Order of two Bloch levels at Γ in a square lattice with plane group p4

A particle in the infinite continuum has H = −∇² + V, with

V = 1.5 C₁ − 0.3 C₂ − 0.3 C₃
C₁ = cos x cos y
C₂ = cos 2x + cos 2y
C₃ = cos(2x + y) + cos(x − 2y)

Lengths are in units of a/2π and energies of (2πħ/a)²/2m, for a square of side a. Reciprocal vectors G = (h, j) have integer entries, and |G|² = h² + j².

At Bloch vector k = (0, 0), sector A is odd under (x, y) → (−y, x). Sector B is even under (−y, x). Bound their lowest levels, E_A and E_B, and Δ = E_B − E_A.

Bounds are rounded outwards (lower ones down, upper ones up). Percentages, and bounds on Δ for this V, come from the printed numbers.

Term by term V ≥ −(1.5×1 + 0.3×2 + 0.3×2) = −2.7, and subdividing the cell proves V ≥ v = −2.11.

Sector A has symmetrized waves of kinetic energy 1, 2, 4, …, of which twelve are needed.

function | kinetic energy t | mean square
f₁ = cos x − cos y | 1 | 1
f₂ = sin x sin y | 2 | 1/4
f₃ = cos 2x − cos 2y | 4 | 1
f₄ = cos(2x + y) − cos(x − 2y) | 5 | 1
f₅ = cos(2x − y) − cos(x + 2y) | 5 | 1
f₆ = sin 2x sin 2y | 8 | 1/4
f₇ = cos 3x − cos 3y | 9 | 1
f₈ = cos(3x + y) − cos(x − 3y) | 10 | 1
f₉ = cos(3x + 2y) − cos(2x − 3y) | 13 | 1
f₁₀ = cos(3x − 2y) − cos(2x + 3y) | 13 | 1
f₁₁ = cos(4x + y) − cos(x − 4y) | 17 | 1
f₁₂ = cos(4x + 2y) − cos(2x − 4y) | 20 | 1

C₁f₁ = −(1/2) f₁ + (1/4) f₄ + (1/4) f₅
C₂f₁ = (1/2) f₁ − (1/2) f₄ − (1/2) f₅ + (1/2) f₇
C₃f₁ = −f₂ − (1/2) f₃ + f₆ + (1/2) f₈
Vf₁ = −0.9 f₁ + 0.3 f₂ + 0.15 f₃ + 0.525 f₄ + 0.525 f₅ − 0.3 f₆ − 0.15 f₇ − 0.15 f₈
C₁f₄ = (1/4) f₁ − (1/4) f₅ + (1/4) f₇ + (1/4) f₉
C₂f₄ = −(1/2) f₁ + (1/2) f₅ − (1/2) f₁₀ + (1/2) f₁₁
C₃f₄ = (1/2) f₁₂
Vf₄ = 0.525 f₁ − 0.525 f₅ + 0.375 f₇ + 0.375 f₉ + 0.15 f₁₀ − 0.15 f₁₁ − 0.15 f₁₂

So f₁ has energy θ = 1 − 0.9 = 0.1, and squared couplings (after normalization) w₂ = 0.3²/4 = 0.0225, w₃ = 0.15² = 0.0225, w₄ = 0.525² = 0.275625, w₅ = 0.525² = 0.275625, w₆ = 0.3²/4 = 0.0225, w₇ = 0.15² = 0.0225 and w₈ = 0.15² = 0.0225. Orthogonal to f₁ and f₄, H ≥ t + v ≥ 2 − 2.11 = −0.11. So E = −0.248 is a lower bound if the Schur complement of H − E on f₁ and f₄ is nonnegative. Each other function lowers that by at most the product of its couplings over t + v − E, which leaves [[a, b], [b, c]], with
a = 0.348 − 0.0225/0.138 − 0.0225/2.138 − 0.275625/3.138 − 0.0225/6.138 − 0.0225/7.138 − 0.0225/8.138 ≥ 0.077
c = 5.248 − 0.275625/3.138 − 0.140625/7.138 − 0.163125/11.138 − 0.0225/15.138 − 0.0225/18.138 ≥ 5.123
|b| = |0.525 + 0.275625/3.138 + 0.05625/7.138| ≤ 0.6208
As a > 0 and ac ≥ b², E_A ≥ −0.248. From above, f₁ + u f₄ has energy (0.1 + 1.05 u + 5 u²)/(1 + u²), and u = −0.11 gives E_A ≤ 0.045.

Sector B starts at t = 0, 1, 2, …, of which eleven are needed.

function | t | mean square
g₁ = 1 | 0 | 1
g₂ = cos x + cos y | 1 | 1
g₃ = cos x cos y | 2 | 1/4
g₄ = cos 2x + cos 2y | 4 | 1
g₅ = cos(2x + y) + cos(x − 2y) | 5 | 1
g₆ = cos(2x − y) + cos(x + 2y) | 5 | 1
g₇ = cos 2x cos 2y | 8 | 1/4
g₈ = cos 3x + cos 3y | 9 | 1
g₉ = cos(3x + y) + cos(x − 3y) | 10 | 1
g₁₀ = cos(3x − y) + cos(x + 3y) | 10 | 1
g₁₁ = cos(3x + 2y) + cos(2x − 3y) | 13 | 1

C₁g₁ = g₃
C₂g₁ = g₄
C₃g₁ = g₅
Vg₁ = 1.5 g₃ − 0.3 g₄ − 0.3 g₅
C₁g₃ = (1/4) g₁ + (1/4) g₄ + (1/4) g₇
C₂g₃ = g₃ + (1/4) g₉ + (1/4) g₁₀
C₃g₃ = (1/4) g₂ + (1/4) g₆ + (1/4) g₈ + (1/4) g₁₁
Vg₃ = 0.375 g₁ − 0.075 g₂ − 0.3 g₃ + 0.375 g₄ − 0.075 g₆ + 0.375 g₇ − 0.075 g₈ − 0.075 g₉ − 0.075 g₁₀ − 0.075 g₁₁

Here θ = 0, and w₃ = 1.5²/4 = 0.5625, w₄ = 0.3² = 0.09 and w₅ = 0.3² = 0.09. Keeping g₁ and g₃, with E = −1.13 below 1 − 2.11:
a = 1.13 − 0.09/3.02 − 0.09/4.02 ≥ 1.077
c = 0.7075 − 0.005625/0.02 − 0.140625/3.02 − 0.005625/4.02 − (9/256)/7.02 − 0.005625/8.02 − 0.01125/9.02 − 0.005625/12.02 ≥ 0.37
|b| = |0.375 + 0.1125/3.02| ≤ 0.413
As a > 0 and ac ≥ b², E_B ≥ −1.13. From above, g₁ + u g₃ has energy (0.75 u + 0.425 u²)/(1 + 0.25 u²), and u = −0.76 gives E_B ≤ −0.28.

So far −1.175 ≤ Δ ≤ −0.032, which already puts B lower. Now let P project on a sector's n functions of least kinetic energy, listed above or not. Ritz's upper bound ignores the rest. Schur's lower bound keeps the couplings to them, but lowers V to −2.11 among them. Aronszajn's lowers W = V + 2.11 ≥ 0 to WP(PWP)⁻¹PW, and also bounds the second level, which Temple's inequality needs.

sector | n | Ritz (upper) | Schur | Aronszajn | Temple | (upper − best lower)/splitting | time
A | 1 | 0.10 | −0.26 | −0.22 | no bound | 97% | 4 ms
A | 3 | 0.09 | −0.11 | −0.09 | −0.21 | 54% | 2 ms
A | 7 | −0.0431 | −0.0482 | −0.0480 | −0.0619 | 1.5% | 2 ms
A | 17 | −0.0471536 | −0.0471601 | −0.0471600 | −0.0472200 | 0.0019% | 2 ms
B | 1 | 0.00 | −1.12 | −1.12 | no bound | 339% | 3 ms
B | 3 | −0.28 | −0.45 | −0.42 | −0.52 | 42% | 3 ms
B | 7 | −0.3739 | −0.3783 | −0.3780 | −0.3935 | 1.2% | 3 ms
B | 16 | −0.377466 | −0.377487 | −0.377486 | −0.377666 | 0.0061% | 4 ms
B | 37 | −0.37748454 | −0.37748455 | −0.37748455 | −0.37748456 | 3.0×10⁻⁶% | 6 ms

Hence −0.33033095 ≤ Δ ≤ −0.33032454, and B is lower. Among all the levels at this k (uncertified), E_A is band 2 and E_B is band 1.

First-order perturbation theory gives Δ = −0.1. Second order gives 0.1 − 0.0225/1 − 0.0225/3 − 0.55125/4 − 0.0225/7 − 0.0225/8 − 0.0225/9 ≈ −0.0763 for A, which is provably too low, by about 8.8% of |Δ|. For B it gives 0 − 0.5625/2 − 0.09/4 − 0.09/5 ≈ −0.3218, which is provably too high, by about 17% of |Δ|.

With λV in place of V, the two unrounded second-order sums predict Δ ≈ −1 + 0.9 λ − 0.14541 λ².

λ | predicted | certified Δ
−1 | −2.05 | [−1.79, −1.78]
0.25 | −0.784 | [−0.786, −0.785]
0.5 | −0.586 | [−0.601, −0.600]
1 | −0.245 | [−0.331, −0.330]
2 | 0.218 | [−0.0986, −0.0985]
4 | 0.273 | [−0.0126, −0.0125]